The 0–0 Franck–Condon factor for ¹²⁷I³⁵Cl → ¹²⁷I³⁵Cl⁺

In the photoionization of ¹²⁷I³⁵Cl, each electronic state has a vibrational Hamiltonian H = −B d²/dρ² + V on ρ = r/rₑ > 0, where r is the bond length and z = 1 − 1/ρ. In cm⁻¹, for the reduced mass 27.415 u, without rotation or electron spin:

¹²⁷I³⁵Cl (¹Σ⁺): rₑ = 2.338 Å, B = 0.1125, V = 326900z² − 510000z³ − 481000z⁴ − 1793000z⁵ + 33000000z⁶, fitted to CCSD(T)/def2-TZVPP energies from 2.14 to 2.65 Å.
¹²⁷I³⁵Cl⁺ (²Π): rₑ = 2.249 Å, B = 0.1216, V = 393900z² − 641000z³ − 640000z⁴ − 2118000z⁵ + 39000000z⁶, fitted to CCSD(T)/def2-TZVPP energies from 2.06 to 2.54 Å.

Outside those ranges each V is only made to keep a single well. These rounded numbers define the problem. Use energy bounds to enclose q, the squared overlap in r of the two exact ground states. All claims are about this model, not about experiment.

Bounds, including any figure marked "at least", are rounded outwards (lower ones down, upper ones up), with Eckart's ε − L and α rounded up, and β − L down. Percentages, ratios and ⟨V⟩ (as ε less the kinetic energy) come from the printed numbers, but ε − L for several functions does not.

If a trial state has energy ε, and L ≤ E₀ and ε < β ≤ E₁, then Eckart's inequality limits its angle α from the ground state: sin²α ≤ (ε − L)/(β − L), in radians. A better L is Temple's, ε − σ²/(β − ε), where σ² is the energy variance. Kratzer's potential D(z − η)² supplies a first L, and β, through its levels D(1 − η)²(1 − g/n²), with g = D/B and n = v + ½ + √(g + ¼).

For ¹²⁷I³⁵Cl, V ≥ 243300z² (g = 2162700) gives L = 165.3, and V ≥ 245000(z − 0.0008)² − 1 gives β = 495.5. The state ρ^1702.2 exp(−1700ρ) has kinetic energy 0.1125·1700²/3403.4 = 95.529 and ⟨V⟩ ≈ 95.831, so ε ≤ 191.360. Then sin²α ≤ 26.1/330.2, and α ≤ 0.285. Its energy variance is 40.34, so Temple's bound is L = 191.227, which gives sin²α ≤ 0.133/304.2 and α ≤ 0.0210. On a grid, uncertified, α = 0.0056.

For ¹²⁷I³⁵Cl⁺, V ≥ 285200z² (g = 2345400) gives L = 186.1, and V ≥ 287000(z − 0.0008)² − 1 gives β = 557.7. The state ρ^1796.23 exp(−1794ρ) has kinetic energy 0.1216·1794²/3591.46 = 108.970 and ⟨V⟩ ≈ 109.408, so ε ≤ 218.378. Then sin²α ≤ 32.3/371.6, and α ≤ 0.300. Its energy variance is 54.11, so Temple's bound is L = 218.218, which gives sin²α ≤ 0.160/339.4 and α ≤ 0.0218. On a grid, uncertified, α = 0.0057.

In r the trial states decay as exp(−727.11719r) and exp(−797.68786r), and peak at 2.3410 and 2.2518 Å. With I(n, k) = Γ(n)/kⁿ their overlap is

I(3499.43, 1524.80505)/√(I(3405.4, 1454.23438)·I(3593.46, 1595.37572)) ≈ 0.51656 ≈ cos 1.02796.

Angles between states obey the triangle inequality, so with Temple's bounds the exact states are 1.02796 ± 0.0428 apart, and 0.229 ≤ q ≤ 0.306. The table's later rows mix in neighbouring powers of ρ, equally on both sides, and θ is the angle between the two trial states.

functions | L from | ε − L of ¹²⁷I³⁵Cl | α of ¹²⁷I³⁵Cl | ε − L of ¹²⁷I³⁵Cl⁺ | α of ¹²⁷I³⁵Cl⁺ | θ | q | width/0.267791 | time
1 | Kratzer | 26.1 | 0.285 | 32.3 | 0.300 | 1.0280 | [0.00, 0.82] | 306% | –
1 | Temple | 0.133 | 0.0210 | 0.160 | 0.0218 | 1.02796 | [0.229, 0.306] | 29% | 8 ms
3 | Temple | 0.133 | 0.0210 | 0.160 | 0.0218 | 1.02768 | [0.230, 0.306] | 28% | 10 ms
5 | Temple | 6.64×10⁻⁵ | 0.000468 | 8.36×10⁻⁵ | 0.000497 | 1.0269185 | [0.2669, 0.2687] | 0.67% | 10 ms
7 | Temple | 1.48×10⁻⁶ | 6.98×10⁻⁵ | 2.08×10⁻⁶ | 7.83×10⁻⁵ | 1.0269083 | [0.26764, 0.26791] | 0.10% | 20 ms
9 | Temple | 2.56×10⁻⁸ | 9.18×10⁻⁶ | 3.82×10⁻⁸ | 1.07×10⁻⁵ | 1.02690773 | [0.267754, 0.267791] | 0.014% | 30 ms

Three functions gain almost nothing over one. From 1 to 9 functions the sum of Temple's two gaps shrinks 4600000-fold, but that of the angles, which go as their square roots, only 2200-fold. In the last row ¹²⁷I³⁵Cl⁺ contributes 54% of the total. Harmonic states exp(−a(r − rₑ)²/2), with a₁ = 311.847 and a₂ = 355.834 Å⁻² and centres 0.089 Å apart, would give q = [2√(a₁a₂)/(a₁ + a₂)]·exp(−0.089²a₁a₂/(a₁ + a₂)) ≈ 0.267506, too low by at least 0.00024. In the Franck–Condon approximation, at least 73.2% of the transitions leave ¹²⁷I³⁵Cl⁺ vibrationally excited. The nine functions put the zero-point energies in [191.32444, 191.32445] and [218.33647, 218.33648], so it changes by an amount in [27.01202, 27.01204] cm⁻¹.

Gaps and ratios use the printed bounds unless stated. Intermediate decimals and uncertified values are each rounded from full precision.